Is there a gap in a chain that penalizes one entangled pair state?

Each site of an infinite chain has the states |0⟩, |1⟩, |2⟩, and H = Σhᵢ, where hᵢ acts on 2 consecutive sites as P₁, the projector on
P₁: |00⟩ − 2|11⟩ + 2|22⟩
Bound Δ, the infimum of the positive spectrum over all finite defects and domain walls between zero-energy states.

All bounds are rounded outwards (lower ones down, upper ones up). The percentage after “at least” comes from the printed bounds, and is rounded down.

Up to period 3, the repeating patterns on which no term acts are 01, 02, 12, 012 and 021.

Upper bounds. H maps a finite defect in such patterns only to other shapes and positions of it, and any positive level among these is at least Δ (z is the Bloch phase per step, tried at ±1). A search of hundreds of defects for low levels gave these examples:
- …0101 1 1010…, …1010 0 0101…, …1010 22 1010… and …0101 22 0101… form a closed class, which travels in steps of 2. On it 9H = [[8,−2−2z⁻¹,−4,−4], [−2−2z,2,2,2z], [−4,2,4,0], [−4,2z⁻¹,0,4]]. At z = 1 there are 2 zero modes, and the next level is 4/9.
- …1212 2 2121…, …2121 1 1212…, …2121 00 2121… and …1212 00 1212… form a closed class, which travels in steps of 2. On it 9H = [[8,−4−4z⁻¹,2,2], [−4−4z,8,−2,−2z], [2,−2,1,0], [2,−2z⁻¹,0,1]]. At z = 1 there are 2 zero modes, and the next level is 1/9.

On 3 sites, h₁+h₂ splits the strings on which it acts into connected classes:
000 011 022 110 220: [[2,−2,2,−2,2], [−2,4,−4,0,0], [2,−4,4,0,0], [−2,0,0,4,−4], [2,0,0,−4,4]]/9, eigenvalues 0 (×3), 8/9, 10/9
001 100 111 122 221 (and 1 more with this spectrum): [[1,0,−2,0,2], [0,1,−2,2,0], [−2,−2,8,−4,−4], [0,2,−4,4,0], [2,0,−4,0,4]]/9, eigenvalues 0 (×3), 5/9, 13/9

Lower bounds. Let εₘ be the least nonzero level of m consecutive terms with open ends. Terms more than 1 apart commute, so their products are ≥ 0, and ‖h‖ ≤ 1. Squaring the block and adding its translates, as Knabe did, then gives Δ ≥ (mεₘ − 1)/(m − 1). A semidefinite program also finds a γ for which H² − γH splits into positive m-term pieces and positive distant products, so Δ ≥ γ.
m | largest matrix | εₘ ≥ | in the class of | Knabe | unknowns in the program | γ | seconds
2 | 5 | 5/9 | 001 | 1/9 | 1 | 1/9 | 0.02
3 | 15 | 0.3714 | 0000 | 0.0571 | – | not run | <0.01
4 | 29 | 0.2808 | 00001 | 0.0410 | – | not run | 0.03
5 | 87 | 0.2301 | 000000 | 0.0376 | – | not run | 0.08
6 | 181 | 0.1991 | 0000001 | 0.0389 | – | not run | 0.3

A short certificate, checked exactly, is M = {h₁,h₂} + (4/9)h₁ + (4/9)h₂ ≥ 0, with h² = h. The anticommutators have total weight 1 at distance 1, as in H², and farther terms commute and have products ≥ 0. So the translates of M add up to at most H² − (1/9)H, and Δ ≥ 1/9. On each class of connected states on which a term acts, M is
000 011 022 110 220: [[10,−10,10,−10,10], [−10,16,−16,4,−4], [10,−16,16,−4,4], [−10,4,−4,16,−16], [10,−4,4,−16,16]]/81, eigenvalues 0 (×3), 8/27, 50/81
001 100 111 122 221 (and 1 more with this spectrum): [[4,4,−16,8,8], [4,4,−16,8,8], [−16,−16,64,−32,−32], [8,8,−32,16,16], [8,8,−32,16,16]]/81, eigenvalues 0 (×4), 104/81

The certificate meets the last defect's level, so Δ = 1/9 exactly. The level ε₆ exceeds Δ by at least 79%.